Replacing the long-range repulsion in a 10-dot piece of the square lattice by a short-range lower bound

The dots, with one orbital each, lie on a square grid:

     1   2
 3   4   5
 6   7   8   9
        10

The 12 nearest-neighbour bonds are 1–2, 3–4–5, 6–7–8–9, 1–4, 2–5, 3–6, 4–7, 5–8 and 8–10. The Hamiltonian is H = −t Σ hᵢⱼ + U Σ nᵢ↑nᵢ↓ + Σ Vᵢⱼnᵢnⱼ, where hᵢⱼ = Σσ (c†ᵢσ cⱼσ + h.c.) hops along a bond. Here t = 1 and U = 20, so energies are in units of t. The last sum has each pair of dots once. At r spacings apart, Vᵢⱼ is 4/r rounded to 0.01.

E₀ is the lowest energy of this finite extended Hubbard model with four electrons. How much of the repulsion can a short-range model keep, while staying below it as an operator?

Bounds are rounded outwards (lower ones down, upper ones up), and the uniform repulsion W is rounded down. Errors come from the printed numbers.

Up to one-body terms the repulsion is ½Σᵢⱼ Vᵢⱼnᵢnⱼ, with Vᵢᵢ = U. Its rows for inequivalent dots are:
dot 1: 20.00, 4.00, 2.83, 4.00, 2.83, 1.79, 2.00, 1.79, 1.41, 1.26
dot 2: 4.00, 20.00, 1.79, 2.83, 4.00, 1.41, 1.79, 2.00, 1.79, 1.33
dot 4: 4.00, 2.83, 4.00, 20.00, 4.00, 2.83, 4.00, 2.83, 1.79, 1.79
dot 5: 2.83, 4.00, 2.00, 4.00, 20.00, 1.79, 2.83, 4.00, 2.83, 2.00
dot 8: 1.79, 2.00, 1.79, 2.83, 4.00, 2.00, 4.00, 20.00, 4.00, 4.00
dot 9: 1.41, 1.79, 1.26, 1.79, 2.83, 1.33, 2.00, 4.00, 20.00, 2.83

Put xᵢ = nᵢ − ρᵢ, with ρ = (0.4, 0.53, 0.4, 0.18, 0.17, 0.53, 0.17, 0.3, 0.66, 0.66) rounded from the symmetry-averaged density of H's numerical ground state, so that Σxᵢ = 0; all eigenvalues below are on such neutral vectors. If V − W is positive semidefinite on them, dropping ½x·(V − W)x can only lower the energy. This is Onsager's argument, and it leaves the repulsion W and a one-body potential. The simpler model's ground state, tried in the full H, also gives an upper bound. A uniform on-site W can be as large as V's least eigenvalue, 14.250, whose charge pattern is (0.21, −0.25, 0.21, −0.49, 0.42, −0.25, 0.42, −0.43, 0.08, 0.08). With W = 14.25, the dropped term's mean in H's numerical ground state is spread over V's eigenvectors as follows.

eigenvalue v | ⟨x²⟩ along it | ½(v − 14.25)⟨x²⟩
14.250 | 0.2626 | 0.000
15.132 | 0.4024 | 0.177
15.178 | 0.2847 | 0.132
16.105 | 0.2539 | 0.235
16.873 | 0.2818 | 0.370
17.279 | 0.2299 | 0.348
17.744 | 0.2096 | 0.366
21.583 | 0.0669 | 0.245
22.732 | 0.0933 | 0.396

A small semidefinite program then chooses, for each of three ranges, a W that is positive semidefinite on neutral vectors and makes that mean nearly least, and V − W ⪰ 0 is checked exactly after rounding. The table has one entry of each symmetry class where some W isn't 0.

dot or pair | V | W on-site | W up to one bond | W up to two bonds
1 | 20.00 | 15.73 | 16.40 | 18.03
2 | 20.00 | 14.90 | 17.61 | 16.77
4 | 20.00 | 13.19 | 15.49 | 17.21
5 | 20.00 | 13.66 | 15.48 | 17.90
8 | 20.00 | 13.95 | 16.68 | 18.26
9 | 20.00 | 16.97 | 16.56 | 19.11
1–2 | 4.00 | 0 | 1.43 | 1.62
1–4 | 4.00 | 0 | 0.59 | 1.69
2–5 | 4.00 | 0 | 1.00 | 1.53
4–5 | 4.00 | 0 | 0.28 | 1.64
5–8 | 4.00 | 0 | 0.75 | 2.16
8–9 | 4.00 | 0 | 1.07 | 2.73
1–3 | 2.83 | 0 | 0 | 1.07
1–5 | 2.83 | 0 | 0 | 0.81
1–7 | 2.00 | 0 | 0 | 0.21
2–4 | 2.83 | 0 | 0 | 0.29
2–8 | 2.00 | 0 | 0 | −0.01
4–8 | 2.83 | 0 | 0 | 0.59
5–7 | 2.83 | 0 | 0 | 1.01
5–9 | 2.83 | 0 | 0 | 1.36
5–10 | 2.00 | 0 | 0 | 0.71
9–10 | 2.83 | 0 | 0 | 2.08

Each interacting model's energy is certified by Cholesky factorization in every spin sector, in about 0.3 s. The best determinant found, with Sᶻ = 2, gives 6.913, which is 0.266 above the last row's upper bound. Errors are measured from that bound, as shares of this correlation energy.

W | largest eigenvalue of V − W | dropped term's mean in H's state | Σ⟨nᵢ↑nᵢ↓⟩ in the simpler model | E₀ ≥ | E₀ ≤ | lower bound's error
none (Hartree) | 22.73 | 17.126 | 1.14 | −23.701 | 32.537 | 11409%
uniform on-site | 8.48 | 2.269 | 0.02 | 3.728 | 7.300 | 1097%
on-site | 7.34 | 1.329 | 0.02 | 4.831 | 7.152 | 683%
up to one bond | 4.89 | 0.734 | 0.01 | 5.724 | 6.879 | 347%
up to two bonds | 2.39 | 0.161 | 0.01 | 6.478 | 6.656 | 64%
all of V | 0.00 | 0.000 | 0.01 | 6.646 | 6.647 | –

A lower bound loses the dropped mean plus whatever the simpler model gains by relaxing: in the row “on-site”, 1.329 + 0.487 = 1.816. Cutting V off in the fluctuations x, while keeping the one-body potential, isn't safe. Taking U alone or U and the bonds' Vᵢⱼ as W leaves least eigenvalues of −5.75 and −4.67 in V − W, and gives energies of about 9.749 and 6.663, both above E₀.